Building Bazley's bound for ¹A′, ³A′ and ³A″ in BeLiH⁶⁺ (isosceles triangle with apex angle 120°, R = 1 bohr)

Two electrons move in the continuum around fixed nuclei: Li and H are each a distance R from Be, at an angle of 120°, where R = 1. In atomic units Ĥ = h₁ + h₂ + 1/r₁₂, with h = −∇²/2 − 3/r_Li − 4/r_Be − 1/r_H. Energies omit the nuclear repulsion, 4/1 + 12/1 + 3/1.732 ≈ 17.732. The point group is Cs, with Li at (0.70, 0, 0), Be at (−0.29, −0.16, 0) and H at (−0.92, 0.62, 0). In each of the sectors ¹A′ (totally symmetric), ³A′ and ³A″ (transforming like z), the levels are E₀ ≤ E₁ ≤ …, with each multiplet counted once. Which configurations carry the lower bound on E₀?

Bounds are rounded outwards (lower ones down, upper ones up). Gaps and percentages come from the printed numbers.

The states of h below −1.59 are counted by the eigenvalues above 1 of its Birman–Schwinger kernel. Expanding that in 1950 Sturmians, with a bound on the rest, shows that eigenvalue number 30 is at most 0.973, so there are only 29: 19×a′ + 10×a″. Gaussian orbitals |i⟩ approximate those, and 6×a′ + 2×a″ more, marked °, allow for correlation. Bounds on their residuals prove h ≥ Σ eᵢ|i⟩⟨i| − 1.59(1 − P), where P projects on all 37. These are the main ones used below, with their radius about the centre of charge, their mean inverse distance from each kind of centre (which shows where they sit) and their e:

orbital | √⟨r²⟩ | ⟨1/r_Li⟩ | ⟨1/r_Be⟩ | ⟨1/r_H⟩ | e
1a′ | 0.526 | 1.15 | 3.84 | 0.97 | −12.123
2a′ | 0.819 | 3.03 | 1.35 | 0.64 | −8.695
3a′ | 1.05 | 0.86 | 1.25 | 1.34 | −5.593
1a″ | 1.04 | 0.98 | 1.21 | 0.76 | −5.274
4a′ | 1.3 | 0.77 | 1.19 | 0.95 | −4.728
2a″ | 1.5 | 0.87 | 0.82 | 0.67 | −3.455
7a′ | 1.8 | 0.92 | 0.75 | 0.51 | −3.441
4a″ | 2.2 | 0.55 | 0.64 | 0.49 | −2.711
10a′ | 2.6 | 0.45 | 0.62 | 0.54 | −2.457
16a′ | 3.2 | 0.49 | 0.44 | 0.34 | −1.920
10a″ | 3.7 | 0.35 | 0.39 | 0.33 | −1.636
20a′° | 1.7 | 0.91 | 1.86 | 0.88 | −1.252
24a′° | 1.7 | 1.82 | 1.56 | 0.64 | −0.353
12a″° | 1.8 | 0.89 | 1.72 | 0.72 | −0.138

Without repulsion a configuration has its bare energy, the sum of its e. A state with an electron outside P is only known to lie above −12.123 − 1.59 = −13.713, a ceiling on every bound from these orbitals. Bazley's projection restores part of the repulsion: by Cauchy–Schwarz, 1/r₁₂ is at least the operator that is (Q r₁₂ Q)⁻¹ on a set Q of configurations and 0 elsewhere, so that replacement lowers every level. A bound is set either by an eigenvalue of the matrix inside Q or by something left outside. Q starts from the lowest configuration. Each later step adds the lowest one outside if that holds the bound down, and otherwise the one that gains most at that step. The first few give a certificate: with their bare energies D on a diagonal and a rounded matrix M ≥ Q r₁₂ Q, completing squares in D + M⁻¹ − x leaves as many negative ones as there are eigenvalues below x. That is done with the exact M⁻¹ and shown rounded, without terms under 0.0005, and rounding M and x can leave it a little below the table's row for the same configurations. The conclusions use each table's last row, and not these short certificates.

¹A′ has 25·26/2 (a′⊗a′) + 12·13/2 (a″⊗a″) = 403 configurations. From above, 256 correlated Gaussians give −22.0572, which leaves 2.1888 to recover from bare (1a′)².

added to Q | its bare energy | bound set by | E₀ ≥ | recovered
(1a′)² | −12.123 − 12.123 = −24.246 | Q's matrix | −22.525 | 78.6%
1a′ 2a′ | −12.123 − 8.695 = −20.818 | Q's matrix | −22.480 | 80.7%
1a′ 4a′ | −12.123 − 4.728 = −16.851 | Q's matrix | −22.445 | 82.3%
1a′ 20a′° | −12.123 − 1.252 = −13.375 | Q's matrix | −22.431 | 82.9%
1a′ 10a′ | −12.123 − 2.457 = −14.580 | Q's matrix | −22.410 | 83.9%
(2a′)² | −8.695 − 8.695 = −17.390 | Q's matrix | −22.400 | 84.3%
1a′ 3a′ | −12.123 − 5.593 = −17.716 | Q's matrix | −22.390 | 84.8%
all 403 |  | Q's matrix | −22.229 | 92.2%

For the first three, with x = −22.449:

rows of M | rows of M⁻¹, to four decimals | diagonal of D + M⁻¹ − x
0.582  −0.150  −0.131 | 1.8326  0.2806  0.1869 | 0.0356
−0.150  0.939  0.061 | 0.2806  1.1115  −0.0260 | 2.7425
−0.131  0.061  1.193 | 0.1869  −0.0260  0.8601 | 6.4581

The quadratic form is about 6.458(v₃ + 0.029v₁ − 0.004v₂)² + 2.742(v₂ + 0.103v₁)² + 0.0013v₁². Outside Q nothing is below 1a′ 3a′ at −17.716, so E₀ ≥ −22.449, against the table's −22.445.

³A′ has 25·24/2 (a′⊗a′) + 12·11/2 (a″⊗a″) = 366 configurations. From above, 256 correlated Gaussians give −19.7998, which leaves 1.0182 to recover from bare 1a′ 2a′.

added to Q | its bare energy | bound set by | E₀ ≥ | recovered
1a′ 2a′ | −12.123 − 8.695 = −20.818 | Q's matrix | −19.902 | 90.0%
2a′ 4a′ | −8.695 − 4.728 = −13.423 | Q's matrix | −19.892 | 90.9%
1a′ 7a′ | −12.123 − 3.441 = −15.564 | Q's matrix | −19.885 | 91.6%
1a′ 24a′° | −12.123 − 0.353 = −12.476 | Q's matrix | −19.878 | 92.3%
2a′ 20a′° | −8.695 − 1.252 = −9.947 | Q's matrix | −19.873 | 92.8%
2a′ 10a′ | −8.695 − 2.457 = −11.152 | Q's matrix | −19.867 | 93.4%
1a′ 16a′ | −12.123 − 1.920 = −14.043 | Q's matrix | −19.862 | 93.9%
all 366 |  | Q's matrix | −19.820 | 98.0%

For the first three, with x = −19.885:

rows of M | rows of M⁻¹, to four decimals | diagonal of D + M⁻¹ − x
1.092  −0.148  −0.136 | 0.9354  0.0822  0.0685 | 0.0024
−0.148  1.614  0.084 | 0.0822  0.6284  −0.0237 | 7.0904
−0.136  0.084  1.756 | 0.0685  −0.0237  0.5759 | 4.8969

The quadratic form is about 7.090(v₂ + 0.012v₁ − 0.003v₃)² + 4.897(v₃ + 0.014v₁)² + 0.0005v₁². Outside Q nothing is below 1a′ 3a′ at −17.716, so E₀ ≥ −19.885.

³A″ has 25·12 (a′⊗a″) = 300 configurations. From above, 256 correlated Gaussians give −16.3771, which leaves 1.0199 to recover from bare 1a′ 1a″.

added to Q | its bare energy | bound set by | E₀ ≥ | recovered
1a′ 1a″ | −12.123 − 5.274 = −17.397 | Q's matrix | −16.498 | 88.1%
1a′ 4a″ | −12.123 − 2.711 = −14.834 | Q's matrix | −16.477 | 90.2%
1a′ 12a″° | −12.123 − 0.138 = −12.261 | Q's matrix | −16.467 | 91.2%
1a′ 10a″ | −12.123 − 1.636 = −13.759 | Q's matrix | −16.455 | 92.4%
1a″ 4a′ | −5.274 − 4.728 = −10.002 | Q's matrix | −16.449 | 93.0%
2a′ 2a″ | −8.695 − 3.455 = −12.150 | Q's matrix | −16.445 | 93.3%
1a′ 2a″ | −12.123 − 3.455 = −15.578 | Q's matrix | −16.442 | 93.6%
all 300 |  | Q's matrix | −16.401 | 97.7%

For the first three, with x = −16.469:

rows of M | rows of M⁻¹, to four decimals | diagonal of D + M⁻¹ − x
1.113  −0.267  −0.102 | 0.9392  0.1332  0.0956 | 0.0112
−0.267  2.087  −0.285 | 0.1332  0.5118  0.1140 | 2.1468
−0.102  −0.285  1.399 | 0.0956  0.1140  0.7450 | 4.9530

The quadratic form is about 4.953(v₃ + 0.019v₁ + 0.023v₂)² + 2.144(v₂ + 0.061v₁)² + 0.0013v₁². Outside Q nothing is below 1a′ 2a″ at −15.578, so E₀ ≥ −16.469, against the table's −16.467.

Taking out of the full Q every configuration with an orbital of one symmetry lowers the bounds by:

orbitals | ¹A′ | ³A′ | ³A″
a′ | 2.017 (to bare (1a′)²) | 0.998 (to bare 1a′ 2a′) | 0.996 (to bare 1a′ 1a″)
a″ | 0.025 | 0.003 | 0.996 (to bare 1a′ 1a″)

The full bounds took 32 s. In the vector that attains each (uncertified), the slack comes from the projected repulsion and from replacing h by e. Those two parts reach from the unrounded bound up to that vector's own true energy, and so need not add up to the gap to the Gaussians' upper bound. That gap is also given relative to the ionization energy (the ion's ground energy, from a separate trial function, less this level's upper bound: −12.121 + 22.057 = 9.936 for ¹A′, −12.121 + 19.799 = 7.678 for ³A′, −12.121 + 16.377 = 4.256 for ³A″).

sector | leading weights | true − projected repulsion | ⟨h₁ + h₂⟩ − bare | gap
¹A′ | (1a′)² 0.976, 1a′ 2a′ 0.017, 1a′ 4a′ 0.0021 | 2.0838 − 1.9021 = 0.1817 | 0.0113 | 0.1718 (1.7%)
³A′ | 1a′ 2a′ 0.998, 1a′ 7a′ 0.00039, 1a′ 6a′ 0.00030 | 0.9955 − 0.9846 = 0.0109 | 0.0107 | 0.0202 (0.26%)
³A″ | 1a′ 1a″ 0.988, 1a′ 4a″ 0.0063, 1a′ 2a″ 0.0024 | 0.9811 − 0.9604 = 0.0207 | 0.0070 | 0.0239 (0.56%)